Frustrating spins 1/2 on a 12-site fragment of the face-centred cubic lattice

All 12 sites have spin s = 1/2. H = Σ J Sᵢ·Sⱼ over 21 bonds:
J = 1 on 1–5, 2–3, 2–4, 2–5, 3–6, 4–7, 5–6, 5–7, 5–8, 5–9, 5–10, 8–11, 8–12, 9–11, 10–12
J = x on 2–6, 2–7, 6–9, 7–10, 8–9, 8–10
As x rises from 0, bound the first point x* at which the ground state's total spin changes.

Bounds are rounded outwards (lower ones down, upper ones up), and the intercepts and slopes of the states' lines are rounded up. Percentages come from the printed bounds.

Write H = A + xB. For x ≤ 0, Lieb–Mattis applies to the sublattices {1,2,6…10} and {3,4,5,11,12}, of spins 7×1/2 = 7/2 and 5×1/2 = 5/2, so S = 1. Let E be the lowest energy with S = 1, and F that of the other 6 sectors. Certified diagonalization (<0.1 s) gives, at x = 0:
S | multiplets | energy ≥ | slope ⟨B⟩ ≤
0 | 132 | −5.321 | 1.203
1 | 297 | −5.773 | 1.199
2 | 275 | −4.892 | 1.298
3 | 154 | −3.765 | 1.282
4 | 54 | −2.173 | 1.395
The 2 sectors left out have energy ≥ −0.373.

Split B into solvable pieces, with S(…) summing spins:
  0.5 S₂·S(6,7) ≥ −0.5×(1/2)×(1 + 1) = −0.5; likewise S₈·S(9,10)
  0.5 S₆·S(2,9) ≥ −0.5×(1/2)×(1 + 1) = −0.5; likewise S₇·S(2,10), S₉·S(6,8) and S₁₀·S(7,8)
Pairs in several pieces get their full J: 2×0.5 = 1 on 2–6, 6–9 (and pairs equivalent by symmetry). So B ≥ −2×0.5 − 4×0.5 = −3. By Weyl, F ≥ −5.321 − 3x while E's state at x = 0 gives E ≤ −5.772 + 1.199x, so x* ≥ 0.451/4.199 ≥ 0.107.

E and F are concave, so they lie above their chords and below their states' lines ⟨A⟩ + x⟨B⟩. The spin holds while one of E's lines is under F's chords, and has changed once one of F's lines is under E's chords. A coarse scan first finds the spin changed at x = 1, so start there.
x = 1: E ≥ −4.871 with line −4.623 − 0.246x, and F ≥ −5.059 (S = 0) with line −4.217 − 0.841x.
  −5.772 + 1.199x minus F's chord is −0.451 at 0 and 0.486 at 1, so x* ≥ 1×0.451/0.937 ≥ 0.48.
  −4.217 − 0.841x minus E's chord is 1.556 at 0 and −0.187 at 1, so x* ≤ 1×1.556/1.743 ≤ 0.90.
x = 0.7: E ≥ −5.027 with line −5.614 + 0.841x, and F ≥ −4.881 (S = 0) with line −4.637 − 0.346x.
  [0, 0.7] is safe: at worst, at 0.7, −5.025 < −4.881.
  −5.614 + 0.841x minus F's chord is −0.1443 at 0.7 and 0.286 at 1, so x* ≥ 0.7 + 0.3×0.1443/0.4303 ≥ 0.800.
  −4.217 − 0.841x minus E's chord is 0.2213 at 0.7 and −0.187 at 1, so x* ≤ 0.7 + 0.3×0.2213/0.4083 ≤ 0.863.
x = 0.9: E ≥ −4.891 with line −5.303 + 0.46x, and F ≥ −4.983 (S = 0) with line −4.373 − 0.676x.
  −5.614 + 0.841x minus F's chord is −0.1443 at 0.7 and 0.1259 at 0.9, so x* ≥ 0.7 + 0.2×0.1443/0.2702 ≥ 0.806.
  −4.373 − 0.676x minus E's chord is 0.1808 at 0.7 and −0.0904 at 0.9, so x* ≤ 0.7 + 0.2×0.1808/0.2712 ≤ 0.834.
x = 0.82: E ≥ −4.936 with line −5.4769 + 0.6598x, and F ≥ −4.9338 (S = 0) with line −4.4859 − 0.546x.
  [0.7, 0.82] is safe: at worst, at 0.82, −4.935 < −4.934.
  −5.4769 + 0.6598x minus F's chord is −0.002064 at 0.82 and 0.09992 at 0.9, so x* ≥ 0.82 + 0.08×0.002064/0.101984 ≥ 0.8216.
  −4.4859 − 0.546x minus E's chord is 0.00238 at 0.82 and −0.0863 at 0.9, so x* ≤ 0.82 + 0.08×0.00238/0.08868 ≤ 0.8222.

So 0.8216 ≤ x* ≤ 0.8222. The width is 0.073% of the lower end, and Weyl's bound reached 13% of that end. Classical spins start to cant near 0.500. Further diagonalization finds a ground state with S = 0 at x = 0.824 and 1; S = 1 at x = 1.5; S = 0 at x = 2, 3, 5 and 10.